Order of two Bloch levels at Γ in a rectangular lattice with plane group pg

A particle in the infinite continuum has H = −∇² + V, with

V = −1.5 C₁ − 1.5 C₂ − 0.6 C₃
C₁ = cos x
C₂ = sin x cos y
C₃ = sin 2y

The coordinates are the phases bᵢ·r of the cell's reciprocal basis, so ∇² = ∂x² + 2∂y², with energies in units of ħ²b₁²/2m. Reciprocal vectors G = (h, j) have integer entries, and |G|² = h² + 2j².

At Bloch vector k = (0, 0), sector A is even under (x, y) → (−x, y + π). Sector B is odd under (−x, y + π). Bound their lowest levels, E_A and E_B, and Δ = E_B − E_A.

Bounds are rounded outwards (lower ones down, upper ones up). Percentages, and bounds on Δ for this V, come from the printed numbers.

Term by term V ≥ −(1.5×1 + 1.5×1 + 0.6×1) = −3.6, and subdividing the cell proves V ≥ v = −2.51.

Sector A has symmetrized waves of kinetic energy 0, 1, 3, …, of which seven are needed.

function | kinetic energy t | mean square
f₁ = 1 | 0 | 1
f₂ = cos x | 1 | 1/2
f₃ = sin x cos y | 3 | 1/4
f₄ = cos 2x | 4 | 1/2
f₅ = sin 2x cos y | 6 | 1/4
f₆ = sin 2y | 8 | 1/2
f₇ = cos x sin 2y | 9 | 1/4

C₁f₁ = f₂
C₂f₁ = f₃
C₃f₁ = f₆
Vf₁ = −1.5 f₂ − 1.5 f₃ − 0.6 f₆
C₁f₂ = (1/2) f₁ + (1/2) f₄
C₂f₂ = (1/2) f₅
C₃f₂ = f₇
Vf₂ = −0.75 f₁ − 0.75 f₄ − 0.75 f₅ − 0.6 f₇

So f₁ has energy θ = 0, and squared couplings (after normalization) w₂ = 1.5²/2 = 1.125, w₃ = 1.5²/4 = 0.5625 and w₆ = 0.6²/2 = 0.18. Orthogonal to f₁ and f₂, H ≥ t + v ≥ 3 − 2.51 = 0.49. So E = −1.05 is a lower bound if the Schur complement of H − E on f₁ and f₂ is nonnegative. Each other function lowers that by at most the product of its couplings over t + v − E, which leaves [[a, b], [b, c]], with
a = 1.05 − 0.5625/1.54 − 0.18/6.54 ≥ 0.657
c = 1.025 − 0.28125/2.54 − 0.140625/4.54 − 0.09/7.54 ≥ 0.871
b = −0.75
As a > 0 and ac ≥ b², E_A ≥ −1.05. From above, f₁ + u f₂ has energy (−1.5 u + 0.5 u²)/(1 + 0.5 u²), and u = 0.9 gives E_A ≤ −0.67.

Sector B starts at t = 1, 2, 2, …, of which nine are needed.

function | t | mean square
g₁ = sin x | 1 | 1/2
g₂ = cos y | 2 | 1/2
g₃ = sin y | 2 | 1/2
g₄ = cos x cos y | 3 | 1/4
g₅ = sin 2x | 4 | 1/2
g₆ = cos 2x cos y | 6 | 1/4
g₇ = sin x sin 2y | 9 | 1/4
g₈ = sin x cos 2y | 9 | 1/4
g₉ = sin 3y | 18 | 1/2

C₁g₁ = (1/2) g₅
C₂g₁ = (1/2) g₂ − (1/2) g₆
C₃g₁ = g₇
Vg₁ = −0.75 g₂ − 0.75 g₅ + 0.75 g₆ − 0.6 g₇
C₁g₂ = g₄
C₂g₂ = (1/2) g₁ + (1/2) g₈
C₃g₂ = (1/2) g₃ + (1/2) g₉
Vg₂ = −0.75 g₁ − 0.3 g₃ − 1.5 g₄ − 0.75 g₈ − 0.3 g₉

Here θ = 1, and w₂ = 0.75² = 0.5625, w₅ = 0.75² = 0.5625, w₆ = 0.75²/2 = 0.28125 and w₇ = 0.6²/2 = 0.18. Keeping g₁ and g₂, with E = −0.6 below 2 − 2.51:
a = 1.6 − 0.5625/2.09 − 0.28125/4.09 − 0.18/7.09 ≥ 1.236
c = 2.6 − 0.09/0.09 − 1.125/1.09 − 0.28125/7.09 − 0.09/16.09 ≥ 0.522
b = −0.75
As a > 0 and ac ≥ b², E_B ≥ −0.6. From above, g₁ + u g₂ has energy (1 − 1.5 u + 2 u²)/(1 + u²), and u = 0.54 gives E_B ≤ 0.60.

So far 0.07 ≤ Δ ≤ 1.65, which already puts A lower. Now let P project on a sector's n functions of least kinetic energy, listed above or not. Ritz's upper bound ignores the rest. Schur's lower bound keeps the couplings to them, but lowers V to −2.51 among them. Aronszajn's lowers W = V + 2.51 ≥ 0 to WP(PWP)⁻¹PW, and also bounds the second level, which Temple's inequality needs.

sector | n | Ritz (upper) | Schur | Aronszajn | Temple | (upper − best lower)/splitting | time
A | 1 | 0.00 | −2.12 | −1.73 | no bound | 157% | 3 ms
A | 4 | −0.781 | −0.888 | −0.874 | −1.040 | 8.4% | 2 ms
A | 9 | −0.838 | −0.851 | −0.850 | −0.881 | 1.1% | 2 ms
A | 21 | −0.84731 | −0.84767 | −0.84766 | −0.85029 | 0.032% | 4 ms
A | 47 | −0.84763068 | −0.84763073 | −0.84763073 | −0.84763166 | 4.5×10⁻⁶% | 6 ms
B | 1 | 1.00 | −0.88 | −0.64 | no bound | 149% | 2 ms
B | 3 | 0.59 | −0.29 | −0.01 | no bound | 54% | 2 ms
B | 8 | 0.293 | 0.243 | 0.246 | −0.087 | 4.3% | 2 ms
B | 18 | 0.2573 | 0.2545 | 0.2545 | 0.2118 | 0.25% | 3 ms
B | 42 | 0.25480306 | 0.25480273 | 0.25480273 | 0.25478657 | 3.0×10⁻⁵% | 5 ms

Hence 1.10243341 ≤ Δ ≤ 1.10243379, and A is lower. Among all the levels at this k (uncertified), E_A is band 1 and E_B is band 2.

First-order perturbation theory gives Δ = 1. Second order gives 0 − 1.125/1 − 0.5625/3 − 0.18/8 ≈ −1.335 for A, which is provably too low, by about 44% of |Δ|. For B it gives 1 − 0.5625/1 − 0.5625/3 − 0.28125/5 − 0.18/8 ≈ 0.171, which is provably too low, by about 7.6% of |Δ|.

With λV in place of V, the two unrounded second-order sums predict Δ ≈ 1 + 0.5063 λ².

λ | predicted | certified Δ
−1 | 1.51 | [1.10, 1.11]
0.25 | 1.03 | [1.02, 1.03]
0.5 | 1.13 | [1.07, 1.08]
1 | 1.51 | [1.10, 1.11]
2 | 3.03 | [0.950, 0.951]
4 | 9.10 | [0.596, 0.597]